# A lower bound from sets of anticommuting Pauli strings: one Si–H σ bond and one lone pair of silylamine

Silylamine (H₅NSi, SMILES N[SiH3]). Bond lengths in Å: Si–H6 1.47. We keep 4 electrons in 3 localized RHF/6-31G orbitals, and freeze the other 22. Filled in the mean field: 1 = σ(Si–H6), 2 = sp(N). Empty: 3 = σ*(Si–H6). Only the repulsion integrals that round to at least 20 millihartree in size are kept, and the mean field of the others is included in h.

H = Σ h_pq E_pq + ½ Σ (pq|rs) (E_pq E_rs − δ_qr E_ps), where E_pq = a†_p↑ a_q↑ + a†_p↓ a_q↓. It is defined by these rounded integrals, in units of 5 millihartree, with h_pq = h_qp and (pq|rs) = (qp|rs) = (rs|pq). Any others are zero.
h11 = −308, h22 = −298, h33 = −181, h12 = 8, h13 = 6, h23 = −2
(11|11) = 114, (11|22) = 42, (11|33) = 98, (22|22) = 129, (22|33) = 51, (33|33) = 92
(13|13) = 24, (23|23) = 5
(11|13) = −17, (11|23) = −7, (22|13) = 6, (22|23) = 16, (33|13) = −13, (33|23) = −5

Proved bounds are rounded outwards, and the gaps between them come from the printed numbers. Means, estimates and other approximate numbers below are rounded one at a time, so a list of them can miss its exact total in the last digit, and one that shows as zero may just be small. The bounds and gains that are used to compare choices come from unrounded coefficients, so a proof with rounded ones can differ from them. Choices that are combined are tuned again together, so their gains do not simply add.

The aim is to bound the lowest energy E with two up and two down electrons from below, mainly by using which terms of H anticommute.

## Pauli strings

Give each spin orbital a qubit, and write a string as its 3 up qubits, a dot and its 3 down qubits. The Jordan–Wigner mapping turns an occupation into (1 − Z)/2, and a hop a†_p a_q + a†_q a_p into (XZ…ZX + YZ…ZY)/2, running from p to q. With fixed numbers of up and down electrons, exchanging X and Y in a half that has an even number of each, as all of ours do, leaves a string's mean unchanged, and so does exchanging the two halves, in a ground state that is even or odd under reversing all spins. So we may add up the coefficients of such equivalent strings, and later use whichever of them is convenient. Then E is the mean, in that ground state, of
−526.75 + 123 ZII·III + 143 IZI·III + 0.5 IIZ·III + 21 ZZI·III + 37 ZIZ·III + 28.5 ZII·ZII + 21 ZII·IZI + 49 ZII·IIZ + 23 IZZ·III + 32.25 IZI·IZI + 25.5 IZI·IIZ + 23 IIZ·IIZ + 16 XXI·III − 6 XIX·III − 6 XZX·III + 17 XZX·ZII − 6 XZX·IZI + 13 XZX·IIZ − 7 IXX·III + 7 ZXX·III + 7 IXX·ZII − 16 IXX·IZI + 5 IXX·IIZ + 24 XZX·XZX + 5 IXX·IXX

Each string P has P² = 1, so 1 ± P = (1 ± P)²/2 is a square. Bounding every string by itself gives E ≥ −526.75 − 661.75 = −1188.5.

## A trial state

H is small enough to diagonalize numerically, so we use the ground state and its energy to choose a short trial state, allowing up to nine configurations and 36 determinants in all. For an upper bound, mix these configurations, where |220⟩ means a†_1↑ a†_1↓ a†_2↑ a†_2↓ acting on the vacuum, and so on:
φ1 = |220⟩
φ2 = |022⟩
The determinant |220⟩ has the energy −2·308 − 2·298 + 114 + 129 + 4·42 = −801. By the Slater–Condon rules, the lower triangle of ⟨φi|H + 801|φj⟩ is
φ1: 0
φ2: 24, 258
Take ψ = 10 φ1 − φ2. Then ⟨ψ|H + 801|ψ⟩ = −222 and ⟨ψ|ψ⟩ = 101, so E ≤ −801 − 222/101 ≤ −803.19.

## Using the numbers of electrons

A term c P wastes |c| + c ⟨P⟩, which we work out, like the later slacks and sums of squares, from unrounded means. In ψ, the strings with only Z waste about 255.1, and the others waste 130.2. But the numbers of electrons are fixed, so
M↑ = 1 + ZII·III + IZI·III + IIZ·III
is zero. So we can add ½ (M B + B M) for any B, which is the product M B without the pairs of strings that anticommute. Each string in B adds its coefficient to all its products with a single Z, so it can reduce several of them at once. We can also subtract a product (1 ± P)(1 ± P′) of commuting strings, which is a square, and wastes little if one factor nearly vanishes in ψ. We let B have a constant, each single Z and each hop with a nonzero (pq|rr), and allow every product in which P and P′ are single Z, or are ZZ that share a Z. We expect good multiples to cancel the strings whose signs are wrong for ψ, and to leave large ones with the right sign, as the next step will need those. To find the multiples, we don't use ψ, but look ahead, and tune them for a high bound together with sets of anticommuting strings of any size, with a small penalty on the products. We keep those multiples throughout, though others may suit single strings or pairs better. With multiples that were tuned numerically, together with anticommuting sets, adding
M↑ (−11.75 − 6.5 ZII·III − 14.5 IZI·III − 0.5 IIZ·III − 28.5 III·ZII − 32.25 III·IZI + 6 XZX·III − 1.5 IXX·III + 8.25 III·IXX)
and subtracting
6.75(1 + IZI·III)(1 − III·IIZ) + 2.5(1 − IIZ·III)(1 − III·IIZ) + 20.5(1 + ZIZ·III)(1 + ZII·IIZ)
leaves the constant −589.75 and these strings.

| string | coefficient | mean in ψ |
| --- | --- | --- |
| ZII·III | 76.25 | −0.98 |
| IZI·III | 77.75 | −1.00 |
| ZIZ·III | 9.5 | −1.00 |
| ZII·IZI | −39.75 | 0.98 |
| IZZ·III | 8 | −0.98 |
| XXI·III | 16 | 0.00 |
| XZX·ZII | 17 | 0.00 |
| XZX·IZI | −6 | 0.00 |
| XZX·IIZ | 13 | 0.00 |
| IXX·III | −0.25 | 0.00 |
| ZXX·III | 5.5 | 0.00 |
| IXX·ZII | 15.25 | 0.00 |
| IXX·IZI | −7.75 | 0.00 |
| IXX·IIZ | 13.25 | 0.00 |
| XZX·XZX | 24 | −0.20 |
| IXX·IXX | 5 | 0.00 |

The products waste about 0.1. Now the strings with only Z waste about 2.5 and the others 118.2, and bounding each by itself gives E ≥ −589.75 − 334.25 = −924.

## Pairs of anticommuting strings

Two strings anticommute when the number of places at which they have different letters, neither of them I, is odd. If all the strings in A = Σ c P anticommute with each other, their cross terms cancel and A² = Σ c². So for any r ≥ √(Σ c²), r + A ≥ (r + A)²/2r ≥ 0, and the whole set costs r in place of Σ |c|. We take r to be that root, rounded up. A small term x that joins a large term z then adds only about x²/2z. So we expect a string whose mean is small to do best with a partner that is large and already has the right sign. A large string can be divided among several sets, and it is best divided in proportion to the sizes of its partners.

Searching numerically through the 81 inequivalent pairs for the best bound, and then dropping any that add little, gives these.

| set | r | slack in ψ |
| --- | --- | --- |
| 23 ZII·III + 16 XXI·III | 28.02 | 5.48 |
| −39.75 ZII·IZI + 17 XZX·ZII | 43.24 | 4.28 |
| 8 IZZ·III − 6 XZX·IZI | 10 | 2.16 |
| 18.7 ZII·III + 13 XZX·IIZ | 22.78 | 4.45 |
| 10.3 IZI·III + 5.5 ZXX·III | 11.68 | 1.38 |
| 28.45 IZI·III + 15.25 IYY·ZII | 32.28 | 3.83 |
| 14.5 IZI·III − 7.75 IYY·IZI | 16.45 | 1.95 |
| 15.2 IZI·III + 8.15 IYY·IIZ | 17.25 | 2.05 |
| 9.5 ZIZ·III + 5.1 IYY·IIZ | 10.79 | 1.29 |
| 34.55 ZII·III + 24 XZX·XZX | 42.07 | 3.45 |
| 9.3 IZI·III + 5 IYY·IXX | 10.56 | 1.26 |

That leaves, outside any set,
−0.25 IXX·III
whose sizes add up to 0.25, with a slack of about 0.25 in ψ.
Hence E ≥ −589.75 − 28.02 − 43.24 − 10 − 22.78 − 11.68 − 32.28 − 16.45 − 17.25 − 10.79 − 42.07 − 10.56 − 0.25 = −835.12.

## Larger sets

The same square shows that the means of anticommuting strings obey the uncertainty relation Σ ⟨P⟩² ≤ 1. The bound above, with its best shares, would be reached if each string had the mean −c/r of its set, or ±1 outside any set. A larger set can help only if those means break the relation. Repeat the numerical search, with sets of any size. Its result includes seven larger sets. The table has the three with the largest r, and for comparison four random sets, cut to their three largest strings. The last column is what each would add alone to the pairs' bound (computed, not proved).

| source | strings | means that reach the bound | their sum of squares | the same sum in ψ | gain |
| --- | --- | --- | --- | --- | --- |
| the search | ZII·III, XXI·III, XZX·IIZ, XZX·XZX | −0.82, −0.57, −0.57, −0.57 | 1.65 | 1.00 | 10.3 |
| the search | ZII·IZI, XXI·III, XZX·ZII, ZII·IXX, XZX·YZY | 0.92, −0.57, −0.39, −0.47, −0.57 | 1.87 | 1.00 | 12.2 |
| the search | IZI·III, XXI·III, IYY·IIZ, IYY·IXX | −0.88, −0.57, −0.47, −0.47 | 1.55 | 1.00 | 5.7 |
| random | IZI·III, XXI·III, IYY·III | −0.88, −0.57, 1.00 | 2.10 | 1.00 | 0.6 |
| random | ZII·IZI, XZX·ZII, YZY·YZY | 0.92, −0.39, −0.57 | 1.33 | 1.00 | 5.4 |
| random | ZII·IZI, XZX·IIZ, YZY·XZX | 0.92, −0.57, −0.57 | 1.50 | 1.00 | 2.6 |
| random | XZX·IIZ, IXX·IIZ, YZY·YZY | −0.57, −0.47, −0.57 | 0.87 | 0.04 | 0.0 |

In full, that search gives these sets.

| set | r | slack in ψ |
| --- | --- | --- |
| 8 IZZ·III + 0.7 XXI·III − 6 XZX·IZI | 10.03 | 2.19 |
| 15.8 IZI·III + 1.2 XXI·III + 5.5 ZXX·III | 16.78 | 0.98 |
| 24.8 ZII·III + 1.9 XXI·III + 6.3 XZX·ZII + 5 XZX·XZX | 26.15 | 0.85 |
| 51.45 ZII·III + 4.1 XXI·III + 13 XZX·IIZ + 10.4 XZX·XZX | 54.24 | 1.75 |
| −39.75 ZII·IZI + 3.3 XXI·III + 10.7 XZX·ZII + 15.25 ZII·IXX + 8.6 XZX·YZY | 44.86 | 4.19 |
| 22.9 IZI·III + 1.8 XXI·III − 7.75 IYY·IZI + 1.8 IYY·IXX | 24.31 | 1.41 |
| 39.05 IZI·III + 3 XXI·III + 13.25 IYY·IIZ + 3.2 IYY·IXX | 41.47 | 2.42 |

That leaves, outside any set,
9.5 ZIZ·III − 0.25 IXX·III
whose sizes add up to 9.75, with a slack of about 0.25 in ψ.
Hence E ≥ −589.75 − 10.03 − 16.78 − 26.15 − 54.24 − 44.86 − 24.31 − 41.47 − 9.75 = −817.34.

## Result

So −817.34 ≤ E ≤ −803.19 is proved for this Hamiltonian. The window is 14.15 wide (about 71 millihartree). Diagonalizing in floating point gives E ≈ −803.29, which isn't part of the proof.

# The same method for one B–C π bond and one C–H σ bond of the anion B[CH2-]

The anion CH₄B⁻ (SMILES B[CH2-]). Bond lengths in Å: B–C 1.43; C–H5 1.10. We keep 4 electrons in 4 atom-centred combinations of RHF/6-31G orbitals, and freeze the other 12. They are 1 = sp(C→H5), 2 = s(H5), 3 = p(B), 4 = p(C). Only the Coulomb integrals (pp|qq) and the larger exchange integrals (pq|pq) are kept, and the mean field of the others is included in h.

H = Σ h_pq E_pq + ½ Σ (pq|rs) (E_pq E_rs − δ_qr E_ps), where E_pq = a†_p↑ a_q↑ + a†_p↓ a_q↓. It is defined by these rounded integrals, in units of 10 millihartree, with h_pq = h_qp and (pq|rs) = (qp|rs) = (rs|pq). Any others are zero.
h11 = −158, h22 = −124, h33 = −73, h44 = −138, h12 = −41, h34 = −13
(11|11) = 80, (11|22) = 49, (11|33) = 29, (11|44) = 59, (22|22) = 80, (22|33) = 21, (22|44) = 37, (33|33) = 48, (33|44) = 30, (44|44) = 58
(14|14) = 6

The aim is to bound the lowest energy E with two up and two down electrons from below, mainly by using which terms of H anticommute.

## Pauli strings

Give each spin orbital a qubit, and write a string as its 4 up qubits, a dot and its 4 down qubits. With fixed numbers of up and down electrons, exchanging X and Y in a half that has an even number of each, as all of ours do, leaves a string's mean unchanged, and so does exchanging the two halves, in a ground state that is even or odd under reversing all spins. So we may add up the coefficients of such equivalent strings, and later use whichever of them is convenient. Then E is the mean, in that ground state, of
−204.5 − 16 ZIII·IIII − 23 IZII·IIII − 31 IIZI·IIII − 14 IIIZ·IIII + 24.5 ZZII·IIII + 14.5 ZIZI·IIII + 26.5 ZIIZ·IIII + 20 ZIII·ZIII + 24.5 ZIII·IZII + 14.5 ZIII·IIZI + 29.5 ZIII·IIIZ + 10.5 IZZI·IIII + 18.5 IZIZ·IIII + 20 IZII·IZII + 10.5 IZII·IIZI + 18.5 IZII·IIIZ + 15 IIZZ·IIII + 12 IIZI·IIZI + 15 IIZI·IIIZ + 14.5 IIIZ·IIIZ − 82 XXII·IIII − 26 IIXX·IIII + 6 XZZX·XZZX

Bounding every string by itself gives E ≥ −204.5 − 486.5 = −691.

## A trial state

H is small enough to diagonalize numerically, so we use the ground state and its energy to choose a short trial state, allowing up to nine configurations and 36 determinants in all. For an upper bound, mix these configurations, where |20↑↓⟩ means a†_1↑ a†_1↓ a†_3↑ a†_4↓ acting on the vacuum, and so on:
φ1 = |↑↓↑↓⟩ − |↑↓↓↑⟩ − |↓↑↑↓⟩ + |↓↑↓↑⟩
φ2 = |20↑↓⟩ − |20↓↑⟩
φ3 = |02↑↓⟩ − |02↓↑⟩
φ4 = |↑↓02⟩ − |↓↑02⟩
φ5 = |2002⟩
φ6 = |0202⟩
φ7 = |↑↓20⟩ − |↓↑20⟩
φ8 = |2020⟩
φ9 = |0220⟩
The determinant |↑↓↑↓⟩ has the energy −158 − 124 − 73 − 138 + 49 + 29 + 59 + 21 + 37 + 30 = −268. By the Slater–Condon rules, the lower triangle of ⟨φi|H + 268|φj⟩ is
φ1: −12
φ2: −164, 42
φ3: −164, 0, 70
φ4: −52, 0, 0, 6
φ5: 0, −26, 0, −82, 38
φ6: 0, 0, −26, −82, 0, 30
φ7: −52, 0, 0, 0, 0, 0, 74
φ8: 0, −26, 0, 0, 0, 0, −82, 50
φ9: 0, 0, −26, 0, 0, 0, −82, 0, 86
Take ψ = 19 φ1 + 17 φ2 + 15 φ3 + 20 φ4 + 16 φ5 + 17 φ6 + 9 φ7 + 8 φ8 + 6 φ9. Then ⟨ψ|H + 268|ψ⟩ = −368144 and ⟨ψ|ψ⟩ = 4079, so E ≤ −268 − 368144/4079 ≤ −358.25.

## Using the numbers of electrons

A term c P wastes |c| + c ⟨P⟩, which we work out, like the later slacks and sums of squares, from unrounded means. In ψ, the strings with only Z waste about 322.9, and the others waste 9.9. But the numbers of electrons are fixed, so
M↑ = ZIII·IIII + IZII·IIII + IIZI·IIII + IIIZ·IIII
is zero. So we can add ½ (M B + B M) for any B, which is the product M B without the pairs of strings that anticommute. With multiples that were tuned numerically, together with anticommuting sets, adding
M↑ (20.75 − 15 ZIII·IIII − 7 IZII·IIII − 3.5 IIZI·IIII − 11.5 IIIZ·IIII − 17 IIII·ZIII − 7.75 IIII·IZII − 2.75 IIII·IIZI − 12.5 IIII·IIIZ)
and subtracting
(1 − IZII·IIII)(1 − IIII·IZII) + 5(1 − IIZI·IIII)(1 − IIII·IIZI) + 1.25(1 + IIIZ·IIII)(1 + IIII·IIIZ)
leaves the constant −248.75 and these strings.

| string | coefficient | mean in ψ |
| --- | --- | --- |
| ZIII·IIII | 4.75 | −0.03 |
| IZII·IIII | −0.25 | 0.03 |
| IIZI·IIII | −0.25 | 0.27 |
| IIIZ·IIII | 4.25 | −0.27 |
| ZZII·IIII | 2.5 | −1.00 |
| ZIZI·IIII | −4 | 0.01 |
| ZIII·ZIII | 3 | −0.18 |
| ZIII·IZII | −0.25 | 0.18 |
| ZIII·IIZI | −5.25 | 0.01 |
| IZII·IZII | 11.25 | −0.18 |
| IZII·IIIZ | −1.75 | 0.01 |
| IIZI·IIZI | 4.25 | −0.21 |
| IIZI·IIIZ | −0.25 | 0.21 |
| IIIZ·IIIZ | 0.75 | −0.21 |
| XXII·IIII | −82 | 0.98 |
| IIXX·IIII | −26 | 0.91 |
| XZZX·XZZX | 6 | 0.00 |

The products waste about 2.4. Now the strings with only Z waste about 35.0 and the others 9.9, and bounding each by itself gives E ≥ −248.75 − 156.75 = −405.5.

## Pairs of anticommuting strings

Searching numerically through the 26 inequivalent pairs for the best bound, and then dropping any that add little, gives these.

| set | r | slack in ψ |
| --- | --- | --- |
| 4.75 ZIII·IIII − 11.5 XXII·IIII | 12.45 | 1.02 |
| −4 ZIZI·IIII − 9.7 XXII·IIII | 10.5 | 0.92 |
| 3 ZIII·ZIII − 7.3 XXII·IIII | 7.9 | 0.20 |
| −5.25 ZIII·IIZI − 12.7 XXII·IIII | 13.75 | 1.21 |
| 11.25 IZII·IZII − 27.4 XXII·IIII | 29.62 | 0.70 |
| −1.75 IZII·IIIZ − 4.3 XXII·IIII | 4.65 | 0.40 |
| 4.25 IIIZ·IIII − 10.3 IIXX·IIII | 11.15 | 0.65 |
| 4.25 IIZI·IIZI − 10.4 IIXX·IIII | 11.24 | 0.88 |
| −0.25 IIZI·IIIZ − 0.6 IIXX·IIII | 0.65 | 0.05 |
| 0.75 IIIZ·IIIZ − 1.8 IIXX·IIII | 1.95 | 0.15 |
| 2.5 ZZII·IIII + XZZX·XZZX | 2.7 | 0.20 |
| −9.1 XXII·IIII + 3.8 XZZX·XZZX | 9.87 | 0.94 |
| −2.9 IIXX·IIII + 1.2 XZZX·XZZX | 3.14 | 0.50 |

That leaves, outside any set,
−0.25 IZII·IIII − 0.25 IIZI·IIII − 0.25 ZIII·IZII
whose sizes add up to 0.75, with a slack of about 0.63 in ψ.
Hence E ≥ −248.75 − 12.45 − 10.5 − 7.9 − 13.75 − 29.62 − 4.65 − 11.15 − 11.24 − 0.65 − 1.95 − 2.7 − 9.87 − 3.14 − 0.75 = −369.07.

## Larger sets

Repeat the numerical search, with sets of any size. Its result includes five larger sets. The table has the three with the largest r, and for comparison four random sets, cut to their three largest strings. The last column is what each would add alone to the pairs' bound (computed, not proved).

| source | strings | means that reach the bound | their sum of squares | the same sum in ψ | gain |
| --- | --- | --- | --- | --- | --- |
| the search | ZIII·IIZI, XXII·IIII, XZZX·XZZX | 0.38, 0.92, −0.38 | 1.15 | 0.96 | 1.1 |
| the search | ZIII·IIII, XXII·IIII, XZZX·XZZX | −0.38, 0.92, −0.38 | 1.15 | 0.96 | 1.1 |
| the search | IIIZ·IIII, IIXX·IIII, XZZX·XZZX | −0.38, 0.92, −0.38 | 1.15 | 0.90 | 0.9 |
| random | ZIII·IIZI, IIII·IIXX, XZZX·XZZX | 0.38, 0.92, −0.38 | 1.15 | 0.83 | 0.4 |
| random | IZII·IIIZ, XXII·IIII, XZZX·XZZX | 0.38, 0.92, −0.38 | 1.15 | 0.96 | 0.5 |
| random | IZII·IIIZ, IIII·IIXX, XZZX·XZZX | 0.38, 0.92, −0.38 | 1.15 | 0.83 | 0.4 |
| random | IIZI·IIIZ, IIXX·IIII, XZZX·XZZX | 0.38, 0.92, −0.38 | 1.15 | 0.87 | 0.1 |

In full, that search gives these sets.

| set | r | slack in ψ |
| --- | --- | --- |
| −0.25 IZII·IIII − 0.7 XXII·IIII | 0.75 | 0.06 |
| 3 ZIII·ZIII − 8 XXII·IIII | 8.55 | 0.16 |
| 11.25 IZII·IZII − 29.8 XXII·IIII | 31.86 | 0.59 |
| −0.25 IIZI·IIII − 0.7 IIXX·IIII | 0.75 | 0.05 |
| 4.25 IIZI·IIZI − 11.4 IIXX·IIII | 12.17 | 0.90 |
| 0.75 IIIZ·IIIZ − 2 IIXX·IIII | 2.14 | 0.16 |
| 4.75 ZIII·IIII − 13.1 XXII·IIII + 1.4 XZZX·XZZX | 14.01 | 1.01 |
| −4 ZIZI·IIII − 11.1 XXII·IIII + 1.2 XZZX·XZZX | 11.86 | 0.90 |
| −5.25 ZIII·IIZI − 14.5 XXII·IIII + 1.6 XZZX·XZZX | 15.51 | 1.20 |
| −1.75 IZII·IIIZ − 4.8 XXII·IIII + 0.5 XZZX·XZZX | 5.14 | 0.40 |
| 4.25 IIIZ·IIII − 11.9 IIXX·IIII + 1.3 XZZX·XZZX | 12.71 | 0.76 |

That leaves, outside any set,
2.5 ZZII·IIII − 0.25 ZIII·IZII − 0.25 IIZI·IIIZ
whose sizes add up to 3, with a slack of about 0.40 in ψ.
Hence E ≥ −248.75 − 0.75 − 8.55 − 31.86 − 0.75 − 12.17 − 2.14 − 14.01 − 11.86 − 15.51 − 5.14 − 12.71 − 3 = −367.2.

## Result

So −367.20 ≤ E ≤ −358.25 is proved for this Hamiltonian. The window is 8.95 wide (about 90 millihartree). Diagonalizing in floating point gives E ≈ −358.41, which isn't part of the proof.

# The same method for one C–C σ bond and two unpaired electrons of triplet cyanocarbene with its C2–C3 bond stretched to 2.60 Å

Triplet cyanocarbene (C₂HN, SMILES N#C[CH], with its heavy atoms numbered from the left), with its C2–C3 bond stretched from 1.27 to 2.60 Å. It lies along z. We keep 4 electrons in 4 atom-centred combinations of ROHF/cc-pVDZ orbitals of the triplet, and freeze the other 16. They are 1 = sp(C2→C3), 2 = sp(C3→C2), 3 = px(C3), 4 = py(C3). Only the Coulomb integrals (pp|qq) and the larger exchange integrals (pq|pq) are kept, and the mean field of the others is included in h.

H = Σ h_pq E_pq + ½ Σ (pq|rs) (E_pq E_rs − δ_qr E_ps), where E_pq = a†_p↑ a_q↑ + a†_p↓ a_q↓. It is defined by these rounded integrals, in units of 10 millihartree, with h_pq = h_qp and (pq|rs) = (qp|rs) = (rs|pq). Any others are zero.
h11 = −145, h22 = −182, h33 = −165, h44 = −165, h12 = −14
(11|11) = 65, (11|22) = 30, (11|33) = 24, (11|44) = 24, (22|22) = 64, (22|33) = 53, (22|44) = 53, (33|33) = 58, (33|44) = 52, (44|44) = 58
(23|23) = 4, (24|24) = 4, (34|34) = 3

The aim is to bound the lowest energy E with three up and one down electron from below, mainly by using which terms of H anticommute.

## Pauli strings

Give each spin orbital a qubit, and write a string as its 4 up qubits, a dot and its 4 down qubits. With fixed numbers of up and down electrons, exchanging X and Y in a half that has an even number of each, as all of ours do, leaves a string's mean unchanged. So we may add up the coefficients of such equivalent strings, and later use whichever of them is convenient. Then E is the mean, in the ground state, of
−365.25 + 17.25 ZIII·IIII + 9 IZII·IIII + 5.25 IIZI·IIII + 5.25 IIIZ·IIII + 17.25 IIII·ZIII + 9 IIII·IZII + 5.25 IIII·IIZI + 5.25 IIII·IIIZ + 7.5 ZZII·IIII + 6 ZIZI·IIII + 6 ZIIZ·IIII + 16.25 ZIII·ZIII + 7.5 ZIII·IZII + 6 ZIII·IIZI + 6 ZIII·IIIZ + 12.25 IZZI·IIII + 12.25 IZIZ·IIII + 7.5 IZII·ZIII + 16 IZII·IZII + 13.25 IZII·IIZI + 13.25 IZII·IIIZ + 12.25 IIZZ·IIII + 6 IIZI·ZIII + 13.25 IIZI·IZII + 14.5 IIZI·IIZI + 13 IIZI·IIIZ + 6 IIIZ·ZIII + 13.25 IIIZ·IZII + 13 IIIZ·IIZI + 14.5 IIIZ·IIIZ + 7.5 IIII·ZZII + 6 IIII·ZIZI + 6 IIII·ZIIZ + 12.25 IIII·IZZI + 12.25 IIII·IZIZ + 12.25 IIII·IIZZ − 14 XXII·IIII − 14 IIII·XXII + 4 IXXI·IXXI + 4 IXZX·IXZX + 3 IIXX·IIXX

Bounding every string by itself gives E ≥ −365.25 − 404.25 = −769.5.

## A trial state

H is small enough to diagonalize numerically, so we use the ground state and its energy to choose a short trial state, allowing up to nine configurations and 36 determinants in all. For an upper bound, mix these configurations, where |20↑↑⟩ means a†_1↑ a†_1↓ a†_3↑ a†_4↑ acting on the vacuum, and so on:
φ1 = |↑↓↑↑⟩ − |↓↑↑↑⟩
φ2 = |20↑↑⟩
φ3 = |02↑↑⟩
The determinant |↑↓↑↑⟩ has the energy −145 − 182 − 165 − 165 + 30 + 24 + 24 + 53 + 53 + 52 − 3 = −424. By the Slater–Condon rules, the lower triangle of ⟨φi|H + 424|φj⟩ is
φ1: −8
φ2: −28, 14
φ3: −28, 0, 47
Take ψ = 10 φ1 + 8 φ2 + 4 φ3. Then ⟨ψ|H + 424|ψ⟩ = −5872 and ⟨ψ|ψ⟩ = 280, so E ≤ −424 − 5872/280 ≤ −444.97.

## Using the numbers of electrons

A term c P wastes |c| + c ⟨P⟩, which we work out, like the later slacks and sums of squares, from unrounded means. In ψ, the strings with only Z waste about 309.5, because they can't all take their best signs at once, and the others waste 15.0. But the numbers of electrons are fixed, so
M↑ = 2 + ZIII·IIII + IZII·IIII + IIZI·IIII + IIIZ·IIII
M↓ = −2 + IIII·ZIII + IIII·IZII + IIII·IIZI + IIII·IIIZ
are zero. So we can add ½ (M B + B M) for any B, which is the product M B without the pairs of strings that anticommute. With multiples that were tuned numerically, together with anticommuting sets, adding
M↑ (−0.5 ZIII·IIII − 6.75 IZII·IIII − 5.5 IIZI·IIII − 5.5 IIIZ·IIII − 4 IIII·ZIII − 11.25 IIII·IZII − 10.25 IIII·IIZI − 10.25 IIII·IIIZ) + M↓ (−2 + 4.25 ZIII·IIII − 3 IZII·IIII − 2 IIZI·IIII − 2 IIIZ·IIII − 6.25 IIII·IZII − 6 IIII·IIZI − 6 IIII·IIIZ)
and subtracting
7.5(1 + ZIII·IIII)(1 + IIII·ZIII) + 1.5(1 − IIZI·IIII)(1 − IIII·IIZI) + 1.5(1 − IIIZ·IIII)(1 − IIII·IIIZ) + 0.25(1 − IIII·IIZI)(1 − IIII·IIIZ) + 0.5(1 + ZIII·ZIII)(1 + ZIII·IZII) + 0.5(1 + IZII·ZIII)(1 + IZII·IZII) + 0.75(1 + IIZZ·IIII)(1 + IIZI·IIZI) + 0.75(1 + IIZZ·IIII)(1 + IIZI·IIIZ)
leaves the constant −411 and these strings.

| string | coefficient | mean in ψ |
| --- | --- | --- |
| ZIII·IIII | 0.25 | −0.17 |
| IZII·IIII | 1.5 | 0.17 |
| IIZI·IIII | −0.25 | −1.00 |
| IIIZ·IIII | −0.25 | −1.00 |
| IIII·ZIII | −0.25 | −0.17 |
| IIII·IZII | −3 | 0.17 |
| IIII·IIZI | −3.5 | 1.00 |
| IIII·IIIZ | −3.5 | 1.00 |
| ZZII·IIII | 0.25 | −1.00 |
| ZIII·ZIII | 8.5 | −0.43 |
| IZII·IZII | 1.25 | −0.43 |
| IIZZ·IIII | −0.25 | 1.00 |
| IIII·ZZII | 0.25 | −1.00 |
| XXII·IIII | −14 | 0.86 |
| IIII·XXII | −14 | 0.86 |
| IXXI·IXXI | 4 | 0.00 |
| IXZX·IXZX | 4 | 0.00 |
| IIXX·IIXX | 3 | 0.00 |

The products waste about 1.7. Now the strings with only Z waste about 11.3 and the others 15.0, and bounding each by itself gives E ≥ −411 − 62 = −473.

## Pairs of anticommuting strings

Searching numerically through the 33 inequivalent pairs for the best bound, and then dropping any that add little, gives these.

| set | r | slack in ψ |
| --- | --- | --- |
| 1.5 IZII·IIII − 2.2 XXII·IIII | 2.67 | 1.04 |
| 1.8 ZIII·ZIII − 2.7 XXII·IIII | 3.25 | 0.16 |
| 1.25 IZII·IZII − 1.8 XXII·IIII | 2.2 | 0.12 |
| −3 IIII·IZII − 4.3 IIII·XXII | 5.25 | 1.05 |
| 6.7 ZIII·ZIII − 9.7 IIII·XXII | 11.79 | 0.60 |
| −3.5 IIII·IIZI + 2.4 IXXI·IXXI | 4.25 | 0.75 |
| −2.3 XXII·IIII + 1.6 IYYI·IXXI | 2.81 | 0.84 |
| 0.25 ZZII·IIII + 0.2 IXZX·IYZY | 0.33 | 0.08 |
| −0.25 IIZZ·IIII + 0.2 IXZX·IYZY | 0.33 | 0.08 |
| 0.25 IIII·ZZII + 0.2 IXZX·IYZY | 0.33 | 0.08 |
| −5 XXII·IIII + 3.4 IYZY·IYZY | 6.05 | 1.76 |
| −0.25 IIIZ·IIII + 0.2 IIXX·IIYY | 0.33 | 0.58 |
| −3.5 IIII·IIIZ + 2.8 IIXX·IIYY | 4.49 | 0.99 |

That leaves, outside any set,
0.25 ZIII·IIII − 0.25 IIZI·IIII − 0.25 IIII·ZIII
whose sizes add up to 0.75, with a slack of about 1.00 in ψ.
Hence E ≥ −411 − 2.67 − 3.25 − 2.2 − 5.25 − 11.79 − 4.25 − 2.81 − 0.33 − 0.33 − 0.33 − 6.05 − 0.33 − 4.49 − 0.75 = −455.83.

## Larger sets

Repeat the numerical search, with sets of any size. Its result includes four larger sets. The table has the three with the largest r, and for comparison four random sets, cut to their three largest strings. The last column is what each would add alone to the pairs' bound (computed, not proved).

| source | strings | means that reach the bound | their sum of squares | the same sum in ψ | gain |
| --- | --- | --- | --- | --- | --- |
| the search | IIII·IZII, IIII·XXII, IXXI·IYYI, IYZY·IYZY | 0.57, 0.82, −0.57, −0.57 | 1.65 | 0.76 | 2.0 |
| the search | IZII·IIII, XXII·IIII, IYYI·IXXI, IYZY·IYZY | −0.57, 0.82, −0.57, −0.57 | 1.65 | 0.76 | 1.6 |
| the search | IIII·IIZI, IXXI·IXXI, IIXX·IIYY | 0.82, −0.57, −0.62 | 1.39 | 1.00 | 0.5 |
| random | IZII·IIII, IXXI·IXXI, IYZY·IXZX | −0.57, −0.57, −0.57 | 0.97 | 0.03 | 0.0 |
| random | IIII·IIIZ, IXZX·IXZX, IIXX·IIYY | 0.78, −0.57, −0.62 | 1.32 | 1.00 | 0.7 |
| random | IIZZ·IIII, IXXI·IXXI, IXZX·IYZY | 0.82, −0.57, −0.57 | 1.32 | 1.00 | 0.1 |
| random | IIII·ZZII, IXXI·IXXI, IXZX·IYZY | −0.82, −0.57, −0.57 | 1.32 | 1.00 | 0.1 |

In full, that search gives these sets.

| set | r | slack in ψ |
| --- | --- | --- |
| 6 ZIII·ZIII − 10.4 XXII·IIII | 12.01 | 0.52 |
| −0.25 IIII·ZIII − 0.4 IIII·XXII | 0.48 | 0.18 |
| 2.5 ZIII·ZIII − 4.3 IIII·XXII | 4.98 | 0.22 |
| 1.25 IZII·IZII − 2.2 IIII·XXII | 2.54 | 0.12 |
| −3 IIII·IZII − 7.1 IIII·XXII + 2 IXXI·IYYI + 2 IYZY·IYZY | 8.22 | 1.62 |
| 1.5 IZII·IIII − 3.6 XXII·IIII + IYYI·IXXI + IYZY·IYZY | 4.15 | 1.32 |
| −3.5 IIII·IIZI + IXXI·IXXI + 1.5 IIXX·IIYY | 3.94 | 0.44 |
| −3.5 IIII·IIIZ + IXZX·IXZX + 1.5 IIXX·IIYY | 3.94 | 0.44 |

That leaves, outside any set,
0.25 ZIII·IIII − 0.25 IIZI·IIII − 0.25 IIIZ·IIII + 0.25 ZZII·IIII − 0.25 IIZZ·IIII + 0.25 IIII·ZZII
whose sizes add up to 1.5, with a slack of about 1.21 in ψ.
Hence E ≥ −411 − 12.01 − 0.48 − 4.98 − 2.54 − 8.22 − 4.15 − 3.94 − 3.94 − 1.5 = −452.76.

## Result

So −452.76 ≤ E ≤ −444.97 is proved for this Hamiltonian. The window is 7.79 wide (about 78 millihartree). Diagonalizing in floating point gives E ≈ −446.02, which isn't part of the proof.